Pair binding on a seven-site cluster with 17 bonds in the repulsive Hubbard model, over a range of U

The seven sites have one orbital each, and the 17 bonds are 1–2–3–4–5–6, 1–3, 1–4, 1–5, 1–6, 2–4, 2–5, 2–6, 2–7, 3–5, 3–6, 3–7 and 4–6. The Hamiltonian is H = −t Σ hᵢⱼ + U Σ nᵢ↑nᵢ↓, where hᵢⱼ = Σσ (c†ᵢσ cⱼσ + h.c.) hops along a bond. Here t = 1, so energies are in units of t.

E(N) is the lowest energy of this finite model with N electrons, and Δ = E(12) + E(10) − 2E(11) is negative when a pair binds. What is its sign throughout 2 ≤ U ≤ 6?

Lower bounds are rounded down, and intervals where Δ's sign is proved are rounded inwards. Percentages come from the printed intervals.

The one-electron levels are −5.136, −0.653, 1 (four times) and 1.789, so 11 free electrons leave an open shell, with seven in the four orbitals at 1. Values on a grid prove nothing in between, but each E is a minimum of functions linear in U, and so is concave. It therefore lies above the chord through any two lower bounds, between their points, and below the straight line ⟨H(U)⟩ of any one trial state, whose slope is that state's number of doubly occupied sites. The lower bounds below come from verified Cholesky factorizations (the numbers of multiplets are 441 for N = 10, 147 for N = 11 and 49 for N = 12; 0.4 s in all), and the lines from the lowest state at each point, rounded upwards.

U | E(10) ≥ | line above E(10) | E(11) ≥ | line above E(11) | E(12) ≥ | line above E(12)
2 | 0.7647 | −5.411 + 3.088U | 3.7442 | −4.4301 + 4.0872U | 6.7133 | −3.4565 + 5.085U
2.5 | 2.3037 | −5.369 + 3.0692U | 5.7830 | −4.3895 + 4.0691U | 9.2515 | −3.4196 + 5.0685U
3 | 3.8347 | −5.3321 + 3.0557U | 7.8140 | −4.3532 + 4.0558U | 11.7825 | −3.3857 + 5.0562U
4 | 6.8807 | −5.2713 + 3.0381U | 11.8603 | −4.293 + 4.0384U | 16.8295 | −3.3277 + 5.0394U
5 | 9.9131 | −5.2244 + 3.0276U | 15.8930 | −4.2461 + 4.0279U | 21.8632 | −3.2811 + 5.0289U
6 | 12.9370 | −5.1876 + 3.0208U | 19.9172 | −4.2091 + 4.0211U | 26.8885 | −3.2437 + 5.0221U

The lines above the mean of E(10) and E(12) from U = 5 and 6 meet at U ≈ 5.45588, at a height of 17.7249. The rival chord, under E(11), is at 17.7276 there and clears both ends too, so Δ < 0 on that whole interval. The points were chosen one at a time, each near the middle of a long stretch that was still open. Using every interval's chords and the lines from its two ends, they decide this much:

point added | proved | share of the range left open
2 and 6 | Δ < 0 on (2, 2.11) and (5.81, 6) | 93%
4 | Δ < 0 on (2, 2.17), (3.76, 4.46) and (5.41, 6) | 64%
3 | Δ < 0 on (2, 2.29), (2.64, 4.46) and (5.41, 6) | 33%
5 | Δ < 0 on (2, 2.29) and (2.64, 6) | 8.8%
2.5 | Δ < 0 on (2, 6) | 0%

Repulsion alone thus binds a pair here: at U = 2.5, two copies of the cluster gain at least 0.0103 (in units of t) by holding 10 and 12 electrons instead of 11 each.